Lehmann's bounds on four ¹A′ levels of BeHeH⁵⁺ (isosceles triangle with apex angle 90°, R = 0.6 bohr)

Two electrons move in the continuum around fixed nuclei: Be and H are each a distance R from He, at an angle of 90°, where R = 0.6. In atomic units Ĥ = h₁ + h₂ + 1/r₁₂, with h = −∇²/2 − 4/r_Be − 2/r_He − 1/r_H. Energies omit the nuclear repulsion, 2/0.6 + 8/0.6 + 4/0.8485 ≈ 21.381. The point group is Cs, with Be at (0.27, 0, 0), He at (−0.30, −0.19, 0) and H at (−0.49, 0.38, 0). In the sector ¹A′ (totally symmetric), the levels are E₀ ≤ E₁ ≤ …, with each multiplet counted once. Enclose the lowest few together.

Energy bounds are rounded outwards (lower ones and ρ down, upper ones up), and certified gaps are rounded up. Heights above E₀ and their percentages come from the printed bounds.

The states of h below −1.18 are counted by the eigenvalues above 1 of its Birman–Schwinger kernel. Expanding that in 1950 Sturmians, with a bound on the rest, shows that eigenvalue number 31 is at most 0.938, so there are only 30: 20×a′ + 10×a″. Gaussian orbitals |i⟩ approximate those, and 7×a′ + 3×a″ more allow for correlation. Bounds on their residuals prove h ≥ Σ eᵢ|i⟩⟨i| − 1.18(1 − P), where P projects on all 40. These are the main ones used below, with their radius about the centre of charge, their mean inverse distance from each kind of centre (which shows where they sit) and their e:

orbital | √⟨r²⟩ | ⟨1/r_Be⟩ | ⟨1/r_He⟩ | ⟨1/r_H⟩ | e
1a′ | 0.459 | 3.87 | 1.98 | 1.31 | −12.775
2a′ | 0.731 | 1.85 | 2.31 | 1.69 | −7.019
3a′ | 0.925 | 1.32 | 1.35 | 1.42 | −5.323
4a′ | 1.3 | 1.20 | 0.93 | 0.76 | −4.257
5a′ | 1.7 | 0.86 | 0.91 | 0.90 | −2.972
6a′ | 1.6 | 0.82 | 0.85 | 0.85 | −2.839
7a′ | 1.7 | 0.79 | 0.80 | 0.75 | −2.800

Without repulsion a configuration has its bare energy, the sum of its e. A state with an electron outside P is only known to lie above −12.775 − 1.18 = −13.955, a ceiling on every bound from these orbitals. Bazley's projection restores part of the repulsion: by Cauchy–Schwarz, 1/r₁₂ is at least the operator that is (Q r₁₂ Q)⁻¹ on a set Q of configurations and 0 elsewhere, so that replacement lowers every level.

Alone in Q, a configuration is lifted by 1/⟨r₁₂⟩, which is less than its true ⟨1/r₁₂⟩, while the others stay at their bare energies. The lowest few are:

sector | configuration | bare | ⟨r₁₂⟩ | bare + 1/⟨r₁₂⟩ | ⟨1/r₁₂⟩
¹A′ | (1a′)² | −12.775 − 12.775 = −25.550 | 0.5458 | −23.72 | 2.47
¹A′ | 1a′ 2a′ | −12.775 − 7.019 = −19.794 | 0.7428 | −18.45 | 1.88
¹A′ | 1a′ 3a′ | −12.775 − 5.323 = −18.098 | 0.9111 | −17.00 | 1.43
¹A′ | 1a′ 4a′ | −12.775 − 4.257 = −17.032 | 1.226 | −16.22 | 1.14
¹A′ | 1a′ 5a′ | −12.775 − 2.972 = −15.747 | 1.655 | −15.14 | 0.838
¹A′ | 1a′ 6a′ | −12.775 − 2.839 = −15.614 | 1.513 | −14.95 | 0.829
¹A′ | 1a′ 7a′ | −12.775 − 2.800 = −15.575 | 1.575 | −14.94 | 0.789

That projection supplies a ρ ≤ Eₙ. Take the lowest n Ritz functions ψ of K correlated Gaussians, with upper bounds λ and residuals r = (Ĥ − λ)ψ. If their matrix of (Ĥ − x)(Ĥ − ρ) has k negative eigenvalues, then at least k levels lie between x and ρ, so Eₙ₋ₖ > x. That is Lehmann's bound. Even with half its kinetic energy, h is certified to stay above −22. So with T the electrons' kinetic energy and any s > 0, Ĥ + c ≥ (T + s)/2 for c = 44 + s/2. Dividing the product by Ĥ + c gives a weighted bound, in which (ρ + c)μ takes the place of ‖r‖² when x is near λ, for a certified μ ≥ 2⟨r|(T + s)⁻¹|r⟩. For comparison, "one by one" estimates the gap from applying that to single functions from the top down, each taking as its ρ the better of the result for the level above and Bazley's bound on it.

¹A′ has 27·28/2 (a′⊗a′) + 13·14/2 (a″⊗a″) = 469 configurations. With Q made from the lowest orbitals:

orbitals | size of Q | E₀ ≥ | E₁ ≥ | E₂ ≥ | E₃ ≥ | E₄ ≥
1 | 1 | −23.718 | −19.794 | −18.098 | −17.032 | −15.747
2 | 3 | −23.663 | −18.398 | −18.098 | −17.032 | −15.747
3 | 6 | −23.656 | −18.396 | −17.032 | −16.996 | −15.747
4 | 7 | −23.650 | −18.395 | −17.032 | −16.996 | −15.747
6 | 16 | −23.600 | −18.348 | −16.994 | −16.171 | −15.614
9 | 31 | −23.596 | −18.332 | −16.985 | −16.165 | −15.372
13 | 55 | −23.591 | −18.331 | −16.944 | −16.164 | −15.111
30 | 265 | −23.570 | −18.311 | −16.928 | −16.120 | −15.085
35 | 354 | −23.542 | −18.227 | −16.906 | −16.114 | −15.039
40 | 469 | −23.383 | −18.137 | −16.826 | −16.029 | −15.013

Take n = 4, ρ = −15.013, s = 10 and c = 49. In brackets is each Ritz value's gap to its weighted lower bound, with both rounded outwards:

K | λ₀ | λ₁ | λ₂ | λ₃ | seconds
8 | −22.674 (12.255) | −17.402 (12.379) | −16.160 (10.658) | −15.547 (10.285) | 0.6
16 | −23.076 (2.345) | −17.842 (6.151) | −16.523 (6.453) | −15.793 (5.523) | 1.1
32 | −23.179 (0.306) | −17.965 (1.326) | −16.691 (2.305) | −15.936 (2.583) | 2.5
64 | −23.205 (0.069) | −18.007 (0.285) | −16.753 (0.605) | −15.970 (0.711) | 6.1
128 | −23.210 (0.012) | −18.016 (0.056) | −16.766 (0.113) | −15.979 (0.111) | 16
256 | −23.2116 (0.0016) | −18.0184 (0.0073) | −16.768 (0.018) | −15.980 (0.019) | 57

At K = 256, the certified gaps compare with the estimates from the matrix's diagonal alone:

level | ‖r‖²/(ρ − λ) | unweighted gap | μ(ρ + c)/(ρ − λ) | weighted gap | one by one
E₀ | 6.77/8.1986 ≈ 0.83 | 0.94 | 0.000360·33.987/8.1986 ≈ 0.0015 | 0.0016 | 0.0022
E₁ | 5.48/3.0054 ≈ 1.8 | 2.3 | 0.000636·33.987/3.0054 ≈ 0.0072 | 0.0073 | 0.017
E₂ | 4.15/1.755 ≈ 2.4 | 3.1 | 0.000890·33.987/1.755 ≈ 0.017 | 0.018 | 0.038
E₃ | 4.19/0.967 ≈ 4.3 | 3.2 | 0.000499·33.987/0.967 ≈ 0.018 | 0.019 | 0.018

level | leading configurations (uncertified) | best enclosure | height above E₀
E₀ | (1a′)² 98% | [−23.2132, −23.2116] | —
E₁ | 1a′ 2a′ 96% | [−18.0257, −18.0184] | [5.1859, 5.1948] (±0.086%)
E₂ | 1a′ 3a′ 97% | [−16.786, −16.768] | [6.4256, 6.4452] (±0.15%)
E₃ | 1a′ 4a′ 95% | [−15.999, −15.980] | [7.2126, 7.2332] (±0.14%)